Casimir bounds for spins 2 and 5/2 on a polyhedron of 8 triangles and 6 quadrilaterals

Sites 1, 3, 5, 7, 9, 12 have spin s = 2; sites 2, 4, 6, 8, 10, 11 have spin s = 5/2. H = Σ J Sᵢ·Sⱼ over 24 bonds:
J = 2 on the path 1–2–…–10, 1–8, 1–11, 2–7, 3–11, 4–12, 5–10, 6–9, 10–12, 11–12
J = 1 on 2–4, 2–6, 4–6, 8–10, 8–11, 10–11
Bound E₀, the lowest of its 7.3×10⁸ energies, by splitting H into solvable pieces.

Bounds, including those in the coupled state's steps, are rounded outwards (lower ones down, upper ones up). Gaps, the slack and its shares come from the printed numbers.

If H is a sum of pieces, E₀ is at least the sum of their lowest eigenvalues. S(A) sums the spins on the sites A, so S(A)² = Σ s(s+1) + 2Σ Sᵢ·Sⱼ. Two such spins of sizes a and b, coupled to c (written a ⊗ b → c), have S(A)·S(B) = [c(c+1) − a(a+1) − b(b+1)]/2. Images are under the 12 symmetries generated by (3 7)(4 6)(8 11)(9 12) and (1 3)(2 11)(4 8)(5 9)(6 10)(7 12).

Minimizing each bond, E₀ ≥ −18×2×2×(5/2 + 1) − 6×(5/2)×(5/2 + 1) = −304.5. That would need S₂·S(1,3,4,6,7) = −3×7 − 2×8.75 = −38.5, below its minimum −30.

A star is a site with some of its neighbours. A linear program shares the couplings among stars:
  0.5 S₂·S(1,3,4,6,7) ≥ −0.5×(5/2)×(11 + 1) = −15 [6 images]
  1.5 S₁·S(2,8,11) ≥ −1.5×2×(15/2 + 1) = −25.5 [6 images]
Pairs in several pieces get their full J: 1.5 + 0.5 = 2 on 1–2, 1–8; 2×0.5 = 1 on 2–4 (and pairs equivalent by symmetry). So E₀ ≥ −6×15 − 6×25.5 = −243. No weights do better: ⟨Sᵢ·Sⱼ⟩ = −5 on 1–2, 3–11, 4–12, 5–10, 6–9, 7–8; −6 on 1–8, 1–11, 2–3, 2–7, 3–4, 4–5, 5–6, 6–7, 8–9, 9–10, 10–12, 11–12; −6.5 on 2–4, 2–6, 4–6, 8–10, 8–11, 10–11 obeys all such inequalities at this energy. But it makes S(1,8,11)² = 23.5 + 2×(−2×6 − 6.5) = −13.5, below its minimum 0.

Adding triangles:
  S₁·S(2,8) ≥ −2×(5 + 1) = −12 [12 images]
  0.5 S(1,8,11)² ≥ 0; likewise S(2,3,4)², S(2,6,7)², S(4,5,6)², S(8,9,10)² and S(10,11,12)²
Pairs in several pieces get their full J: 2×1 = 2 on 1–2, 1–8 (and pairs equivalent by symmetry). Subtract the squares' s(s+1) terms, 3×6 + 6×8.75 = 70.5. So E₀ ≥ −12×12 − 70.5 = −214.5. Bicliques such as S(1,3)·S(2,11) gain nothing.

S(A)², S(B)² and S(A)·S(B) commute, so mixed pieces are solvable too, bonded or not:
  −(1/10) S₂·S(4,8,11,12) + (7/200) S(4,8,11,12)² is least at 5/2 ⊗ 7/2 → 6: −(1/10)×(35/4) + (7/200)×(63/4) = −259/800 [12 images]
  −(7/100) S(2,4)·S(5,10,11) + (1/50) S(2,4)² + (1/25) S(5,10,11)² is least at 5 ⊗ 4 → 9: −(7/100)×20 + (1/50)×30 + (1/25)×20 = 0 [12 images]
  (181/100) S₁·S(2,8,11) + (7/25) S(2,8,11)² is least at 2 ⊗ 11/2 → 7/2: (181/100)×(−13) + (7/25)×(143/4) = −338/25 [6 images]
  −(4/25) S₂·S(1,8,11) + (11/100) S(1,8,11)² is least at 5/2 ⊗ 1 → 7/2: −(4/25)×(5/2) + (11/100)×2 = −9/50 [6 images]
  −(3/100) S₂·S(3,8,11) + (1/100) S(3,8,11)² is least at 5/2 ⊗ 3 → 11/2: −(3/100)×(15/2) + (1/100)×12 = −21/200 [12 images]
  (1/100) S₁·S₂ ≥ −(1/100)×2×(5/2 + 1) = −7/100; likewise S₃·S₁₁, S₄·S₁₂, S₅·S₁₀, S₆·S₉ and S₇·S₈
Pairs in several pieces get their full J: 181/100 + 2×2/25 + 2×7/100 + 2×1/50 + 1/100 − 4/25 = 2 on 1–2; 2/25 + 1/50 − 1/10 = 0 on 1–4; 181/100 + 11/50 + 7/100 − 3/100 − 7/100 = 2 on 1–8; 2×7/100 − 2×7/100 = 0 on 1–10; 14/25 + 11/50 + 2×2/25 + 2×7/100 + 2×1/25 + 2×1/50 − 2×1/10 = 1 on 2–4; 2×14/25 + 2×7/100 − 4×3/100 − 6×7/100 − 4×1/10 − 2×4/25 = 0 on 2–8; 4×7/100 − 4×7/100 = 0 on 2–10 (and pairs equivalent by symmetry). Subtract the squares' s(s+1) terms, (93/10)×(35/4) + (42/25)×6 = 18291/200. So E₀ ≥ −12×259/800 − 6×338/25 − 6×9/50 − 12×21/200 − 6×7/100 − 18291/200 = −8961/50.

Any state's mean energy bounds E₀ from above. A collinear state with 2, 4, 6, 8, 10, 11 down frustrates 2–4, 2–6, 4–6, 8–10, 8–11, 10–11 and gives −18×10 + 6×6.25 = −142.5. In a coupled state Sᵢ acts as gᵢS(A) (projection theorem), with g = 1 at first. Joining A to B adds the energy K times the product S(A)·S(B), where K = Σ J gᵢgⱼ over the bonds between them:
  Align S(2,8,11) to 15/2: g = 1/3, inner bonds 1×6.25 = 6.25.
  Align S(5,7,9) to 6: g = 1/3.
  S₁ with S(2,8,11), 2 ⊗ 15/2 → 11/2: product (35.75 − 6 − 63.75)/2 = −17, K = 3×2×(1/3) = 2, energy −34; g scales by (6 − 17)/35.75 = −4/13 and 17/13.
  S(1,2,8,11) with S₄, 11/2 ⊗ 5/2 → 8: product (72 − 35.75 − 8.75)/2 = 13.75, K = 1×(17/39) = 17/39, energy 935/156; g scales by (35.75 + 13.75)/72 = 11/16 and 5/16.
  S(1,2,4,8,11) with S₃, 8 ⊗ 2 → 6: product (42 − 72 − 6)/2 = −18, K = 2×2×(187/624) + 2×(5/16) = 569/312, energy −1707/52; g scales by (72 − 18)/42 = 9/7 and −2/7.
  S(1,2,3,4,8,11) with S₁₀, 6 ⊗ 5/2 → 17/2: product (80.75 − 42 − 8.75)/2 = 15, K = 2×1×(561/1456) = 561/728, energy 8415/728; g scales by (42 + 15)/80.75 = 12/17 and 5/17.
  S(1,2,3,4,8,10,11) with S₁₂, 17/2 ⊗ 2 → 13/2: product (48.75 − 80.75 − 6)/2 = −19, K = 2×(135/476) + 2×(5/17) + 2×(99/364) = 2629/1547, energy < −32.2889; g scales by (80.75 − 19)/48.75 = 19/15 and −4/15.
  S(1,2,3,4,8,10,11,12) with S₆, 13/2 ⊗ 5/2 → 9: product (90 − 48.75 − 8.75)/2 = 16.25, K = 1×(627/1820) + 1×(171/476) = 10887/15470, energy 10887/952; g scales by (48.75 + 16.25)/90 = 13/18 and 5/18.
  S(1,2,3,4,6,8,10,11,12) with S(5,7,9), 9 ⊗ 6 → 3: product (12 − 90 − 42)/2 = −60, K = 3×2×(209/840)×(1/3) + 2×(247/952)×(1/3) + 3×2×(5/18)×(1/3) + 2×2×(247/918)×(1/3) > 1.584894, energy < −95.0936.
So E₀ ≤ 6.25 − 34 + 935/156 − 1707/52 + 8415/728 − 32.2889 + 10887/952 − 95.0936 < −158.97, with S = 3.

method | certified E₀ | relative gap to −166.84
24 bonds | ≥ −304.50 | 83%
+ 180 stars | ≥ −243.00 | 46%
+ 8 triangles | ≥ −214.50 | 29%
+ 12 bicliques | ≥ −214.50 | 29%
54 pieces as above | ≥ −179.22 | 7.4%
best mixed pieces found on pairs, ≤ 6 connected sites, stars or bicliques (0.1 s) | ≥ −178.76 | 7.1%
SDP, ⟨O†O⟩ ≥ 0 for O linear in the spins (10 moments, <0.1 s) | ≥ −209.26 | 25%
SDP, O quadratic (232 moments, 0.3 s) | ≥ −170.64 | 2.3%
collinear | ≤ −142.50 | 15%
coupled | ≤ −158.97 | 4.7%
matrix-product state (80 multiplets kept, S = 2, 11 s) | ≤ −166.84 | 0

Uncertified ⟨Sᵢ·Sⱼ⟩, averaged over images, in the matrix-product state (coupled state in brackets): −5.74 (−5.39) on 1–2, −4.92 (−5.40) on 1–8, 3.35 (5.87) on 2–4. The last split's slack, −166.84 + 179.22 = 12.38, divides among its pieces by how far their means in that state (from unrounded correlations) exceed their minima:
piece | mean | minimum | share with images
−0.16 S₂·S(1,8,11) + 0.11 S(1,8,11)² | 0.406 | −0.18 | 28%
−0.07 S(2,4)·S(5,10,11) + 0.02 S(2,4)² + 0.04 S(5,10,11)² | 0.24 | 0 | 23%
−0.1 S₂·S(4,8,11,12) + 0.035 S(4,8,11,12)² | −0.093 | −259/800 | 22%
1.81 S₁·S(2,8,11) + 0.28 S(2,8,11)² | −13.13 | −13.52 | 19%
−0.03 S₂·S(3,8,11) + 0.01 S(3,8,11)² | −0.037 | −0.105 | 7%
0.01 S₁·S₂ | −0.057 | −0.07 | 1%